Exact dimer ground states of a spin-(½, ½, 3/2, 3/2) chain with two dimers per cell

Each cell n ∈ ℤ has spins aₙ, bₙ, cₙ and dₙ of lengths ½, ½, 3/2 and 3/2 (ħ = 1), in that order. With Tₙ = aₙ + bₙ and Uₙ = cₙ + dₙ,

H = D + λV, D = Σₙ [0.5 Tₙ² + 0.5 Uₙ²], V = Σₙ [cₙ·Tₙ + aₙ·Uₙ + bₙ·Uₙ + bₙ₊₁·Uₙ].

Singlets on these dimers have energy 0. Bracket the range −λ₋ ≤ λ ≤ λ₊ in which no state is lower.

Bounds are rounded outwards (lower ones down, upper ones up), but values after ≈ are rounded to the nearest. Percentages come from the printed bounds.

If C is a spin, or a sum of spins, outside a dimer of total spin T, and has length at most ℓ, then −r T²/2 ≤ C·T ≤ ℓ T²/2, with r = 1 for ℓ = ½ and ℓ + 1 otherwise, the triplet being the worst case. H ≥ 0 as long as each dimer's term in D pays for its terms in λV.

For λ > 0, the terms of V, grouped by dimer, obey cₙ·Tₙ ≥ −(5/2) Tₙ²/2 and (aₙ + bₙ + bₙ₊₁)·Uₙ ≥ −(5/2) Uₙ²/2, so λ₊ ≥ 2/5.

Any state with ⟨λV⟩ < 0 wins once |λ| > ⟨D⟩/|⟨V⟩|. Trial states that gained little or nothing are left out. As a product state that repeats every cell, couple a₁ + d₁ (spin 2) with c₁ to total spin ½, pointing up, so that ⟨a₁·c₁⟩ = −9/8, ⟨c₁·d₁⟩ = −27/8, ⟨aᶻ₁⟩ = 1/4, ⟨dᶻ₁⟩ = 3/4 and ⟨cᶻ₁⟩ = −1/2; point b₁ down. Per cell this has ⟨D⟩ = 1 and ⟨V⟩ = −3/2, so λ₊ ≤ 2/3. The best state of a finite run, with singlets elsewhere, gives λ₊ ≤ 0.5878 on a₁…d₁ (total spin 1), 0.5600 on a₁…b₂ (1) and 0.5310 on a₁…d₂ (1). Matrix-product states of bond dimension χ give λ₊ ≤ 1.8154/3.4415 ≤ 0.5276 (χ = 4), 1.7042/3.3610 ≤ 0.5071 (χ = 8) and 1.5664/3.1117 ≤ 0.5034 (χ = 16). Sharing each term among its copies in a cluster, equally or optimally, gives these lower bounds on λ₊:

best cluster tried of each length | equal shares | optimized | short of 0.5034 by | time
a₁…b₂ | 0.385 | 0.486 | 3.5% | 0.04 s
a₁…c₂ | 0.3999 | 0.487 | 3.3% | 0.07 s
a₁…d₂ | 0.465 | 0.5000 | 0.68% | 0.7 s
a₁…a₃ | 0.465 | 0.5000 | 0.68% | 3 s

So 0.5 ≤ λ₊ ≤ 0.5034. The lower bound comes from the row a₁…d₂, and the upper from the state with χ = 16, by separate certificates that are not printed.

For λ < 0, the terms of −V, grouped by dimer, obey −cₙ·Tₙ ≥ −(3/2) Tₙ²/2 and −(aₙ + bₙ + bₙ₊₁)·Uₙ ≥ −(3/2) Uₙ²/2, so λ₋ ≥ 2/3.

As a product state that repeats every cell, point a₁, b₁, c₁, d₁ up. Per cell this has ⟨D⟩ = 7 and ⟨V⟩ = 6, so λ₋ ≤ 7/6 ≈ 1.1667. Finite runs give λ₋ ≤ 1.0812 on a₁…d₁ (total spin 2), 0.9483 on a₁…b₂ (2) and 0.9048 on a₁…d₂ (2). Matrix-product states give λ₋ ≤ 2.1879/2.5424 ≤ 0.8606 (χ = 4) and 2.1350/2.4925 ≤ 0.8566 (χ = 8). Clusters give these lower bounds on λ₋:

best cluster tried of each length | equal shares | optimized | short of 0.8566 by | time
a₁…b₂ | 0.680 | 0.8518 | 0.56% | 0.04 s
d₁…b₃ | 0.680 | 0.8518 | 0.56% | 0.07 s
a₁…d₂ | 0.764 | 0.8546 | 0.23% | 0.8 s
a₁…a₃ | 0.764 | 0.8546 | 0.23% | 4 s

So 0.8546 ≤ λ₋ ≤ 0.8566. The lower bound comes from the row a₁…d₂, and the upper from the state with χ = 8, by separate certificates that are not printed.